Moment hierarchy for the spin-1/2 Heisenberg model on the stacked dice lattice, J = (1, 1, 1)

Spins 1/2 sit on the infinite stacked dice lattice (identical layers directly above each other). Its 3D cell has three sites (A, B1, B2), and B1(1,0,0) is B1 shifted by (1,0,0) cells. Each cell's nine bonds form three symmetry classes:
class 1, J₁ = 1: A–B1, A–B1(1,0,0), A–B1(0,1,0), A–B2, A–B2(−1,0,0), A–B2(0,−1,0) (in a layer, making sheets)
class 2, J₂ = 1: B1–B1(0,0,1), B2–B2(0,0,1) (between layers, making chains)
class 3, J₃ = 1: A–A(0,0,1) (between layers, making chains)
H = Σ J Sᵢ·Sⱼ counts each bond once, with ħ = 1. Bound the ground-state energy per site, e.

Bounds and proved ranges are rounded outwards (lower ends down, upper ends up), and a tiny safety margin can shift even round values. Gaps and percentages come from the printed numbers.

Let c₁, c₂, c₃ be the means of ⟨S·S⟩ over each class. Then e = 2c₁ + (2/3)c₂ + (1/3)c₃. Squares give a first bound. Their four-spin terms cancel by S×S = iS, and an unbonded pair is given its extreme S·S.
Let S be A's spin, and L₁ the sum over B1, B1(1,0,0), B1(0,1,0), B2, B2(−1,0,0), B2(0,−1,0) and L₃ the sum over A(0,0,1), A(0,0,−1). For U = −4.8 S − 0.5 L₁ − 0.4 L₃ + iS×(L₁ + 0.8 L₃) and V = 2.4 + S·(L₁ + 0.8 L₃),
  0 ≤ U†·U + V² = 23.04 + 17.2 S·L₁ + 14.08 S·L₃ + L₁² + 1.6 L₁·L₃ + 0.64 L₃².
On average S·L₁ = 6c₁, S·L₃ = 2c₃, L₁² ≤ 12, L₁·L₃ ≤ 3 and L₃² ≤ 2, so 103.2 c₁ + 28.16 c₃ ≥ −41.12.
Let S be B1's spin, and L₁ the sum over A, A(−1,0,0), A(0,−1,0) and L₂ the sum over B1(0,0,1), B1(0,0,−1). For U = −3S − 0.4 L₁ − 0.5 L₂ + iS×(0.7 L₁ + L₂) and V = 1.5 + S·(0.7 L₁ + L₂),
  0 ≤ U†·U + V² = 9 + 7.65 S·L₁ + 10S·L₂ + 0.5275 L₁² + 1.45 L₁·L₂ + L₂².
On average S·L₁ = 3c₁, S·L₂ = 2c₂, L₁² ≤ 3.75, L₁·L₂ ≤ 1.5 and L₂² ≤ 2, so 22.95 c₁ + 20c₂ ≥ −15.153125.
Multiplying by 0.01197 and 1/30 and adding gives e ≥ −0.99732 + R, with the remainder R = −0.00031 c₁ − 0.00375 c₃ (rounded away from zero). Since c₁ ≤ 1/4 and c₃ ≤ 1/4, R ≥ −0.00102. So e ≥ −0.9984.

Any state bounds e from above. These repeat a unit along the given cell vectors, perhaps with commuting or disjoint gates on top, so that interval arithmetic can evaluate them on the infinite lattice.
optimized unit | repeated by | e ≤
six unentangled spins | (1,0,0) (0,1,0) (0,0,2) | −0.75 + 10⁻⁶
six spins with 18 commuting gates exp(−iθSᶻSᶻ), one a bond, in local axes | (1,0,0) (0,1,0) (0,0,2) | −0.8806
one 16-site and one 8-site cluster | (2,−2,0) (1,1,0) (0,0,2) | −0.8239
one 16-site and one 8-site cluster joined by five 4-site and two 2-site gates | (2,−2,0) (1,1,0) (0,0,2) | −0.8624

The matrix ⟨P†Q⟩ over any list of operators is positive semidefinite in every state. A ground state averaged over symmetries keeps its energy, so entries can be equated under translations and 24 point operations, and many vanish or coincide by spin symmetries and time reversal. Optimizing over the remaining entries, or moments, is a semidefinite program, whose dual certificate is verified in interval arithmetic. Lists are centred on A and B1, with 1 included, and reach is the sum of an operator's sites' distances from the centre, in bonds. For example, with A, B1, A(0,0,1) as sites 0 to 2, the matrix's real part, summed over components, includes
P \ Q | S₀ | S₁ | S₂ | iS₀×S₁ | iS₀×S₂
S₀ | 3/4 | c₁ | c₃ | −c₁ | −c₃
S₁ | c₁ | 3/4 | ⟨S₁·S₂⟩ | c₁ | 0
S₂ | c₃ | ⟨S₁·S₂⟩ | 3/4 | 0 | c₃
iS₀×S₁ | −c₁ | c₁ | 0 | 3/8 − (1/2)c₁ | (1/2)⟨S₁·S₂⟩
iS₀×S₂ | −c₃ | 0 | c₃ | (1/2)⟨S₁·S₂⟩ | 3/8 − (1/2)c₃

rung | operators added (how many at each centre) | moments | e ≥ | relative gap to −0.8806 | uncertified c₁, c₂, c₃ | seconds
1 | Sᵢ to reach 1 (9+6) | 10 | −2.2501 | 156% | −0.750, −0.750, −0.750 | <0.1
2 | Sᵢ to reach 3 (73+67) | 78 | −2.2501 | 156% | −0.750, −0.750, −0.750 | 0.1
3 | Sᵢ·Sⱼ on bonds to reach 5 (132+123) | 306 | −1.4268 | 62% | −0.472, −0.504, −0.439 | 0.7
4 | Sᵢ×Sⱼ on bonds to reach 3 (46+34) | 430 | −0.9508 | 8.0% | −0.311, −0.347, −0.291 | 1
5 | rank-2 SᵢSⱼ on bonds to reach 3 (46+34) | 430 | −0.9508 | 8.0% | −0.311, −0.347, −0.291 | 1
6 | products of spins two steps apart to reach 2 (144+90) | 1142 | −0.9243 | 5.0% | −0.299, −0.351, −0.276 | 3
7 | three-spin products to reach 2 (112+40) | 1280 | −0.9238 | 4.9% | −0.299, −0.350, −0.276 | 4
8 | Sᵢ to reach 4 (147+141); Sᵢ·Sⱼ on bonds to reach 7 (308+284); Sᵢ×Sⱼ on bonds to reach 5 (132+123); rank-2 SᵢSⱼ on bonds to reach 5 (132+123) | 3403 | −0.9170 | 4.1% | −0.297, −0.346, −0.275 | 41
Rank 2 is the symmetric traceless part of the tensor product, and pairs two steps apart get all three products. Three-spin products live on connected triples, as Sᵢ(Sⱼ·Sₖ) and Sᵢ·(Sⱼ×Sₖ). The levels of a two-arm star require 2c₂ ≥ −1, but rungs 1, 2 and 3 have −1.500, −1.500 and −1.008. Rung 4 has −0.694.

Starting from rung 7's −0.9238, each group of operators is either dropped or extended by one shell, and the extensions' gains were used to choose rung 8:
operators | e ≥ if dropped | next reach (how many) | moments | e ≥ if extended
Sᵢ | −0.9435 | 4 (147+141) | 1909 | −0.9202
Sᵢ·Sⱼ on bonds | −0.9243 | 7 (308+284) | 1980 | −0.9238
Sᵢ×Sⱼ on bonds | −0.9349 | 5 (132+123) | 2074 | −0.9202
rank-2 SᵢSⱼ on bonds | −0.9238 | 5 (132+123) | 2074 | −0.9238
products of spins two steps apart | −0.9402 | not run | – | –
three-spin products | −0.9243 | 3 (264+156) | 1639 | −0.9230
Dropping Sᵢ costs most, 0.0197 or 46% of that rung's gap. Adding Sᵢ·Sⱼ on bonds gained 0.8233 at first, but only 0.0005 of that is lost by dropping them now.

Rung 8 raises the −0.9984 worked out above to −0.9170, with a separate certificate that isn't printed. So −0.9170 ≤ e ≤ −0.8806, which is 0.1306 to 0.1670 below the unentangled state's −0.75. Quantum Monte Carlo on 1080 sites at temperature 1/40 gives an uncertified −0.8959 ± 0.0001, 58% of the way from the lower bound to the upper. Minimizing and maximizing a mean under rung 7 and e ≤ −0.8806 bounds it too.
symmetry-averaged mean | rung 8, uncertified | best trial state | proved range
c₁ | −0.297 | −0.288 | −0.324 to −0.241
c₂ | −0.346 | −0.322 | −0.418 to −0.245
c₃ | −0.275 | −0.269 | −0.384 to −0.127
S·S on A–B1(0,0,1) (2 steps) | 0.216 | not run | 0.151 to 0.247
S·S on A–A(1,0,0) (2 steps) | 0.212 | not run | ≥ 0.110
S·S on A–B1(1,1,0) (3 steps) | −0.208 | not run | −0.307 to −0.059
S·S on A–A(1,0,1) (3 steps) | −0.208 | not run | not run
S·S on A–B1(1,1,1) (4 steps) | 0.208 | not run | not run

At other values of J₃, rung 7 and a state with commuting gates, its repeating unit and angles chosen afresh for each row, give these bounds, beside the rung's uncertified means:
J₃ | e ≥ | e ≤ | relative gap | c₁ | c₂ | c₃ | S·S on A–B1(0,0,1)
0.25 | −0.8616 | −0.8193 | 5.2% | −0.31 | −0.34 | −0.22 | 0.21
0.5 | −0.8807 | −0.8383 | 5.1% | −0.31 | −0.34 | −0.24 | 0.21
0.75 | −0.9015 | −0.8588 | 5.0% | −0.30 | −0.35 | −0.26 | 0.22
1.25 | −0.9475 | −0.9035 | 4.9% | −0.30 | −0.35 | −0.29 | 0.22
1.5 | −0.9723 | −0.9275 | 4.8% | −0.29 | −0.36 | −0.30 | 0.22
2 | −1.0251 | −0.9783 | 4.8% | −0.28 | −0.36 | −0.33 | 0.22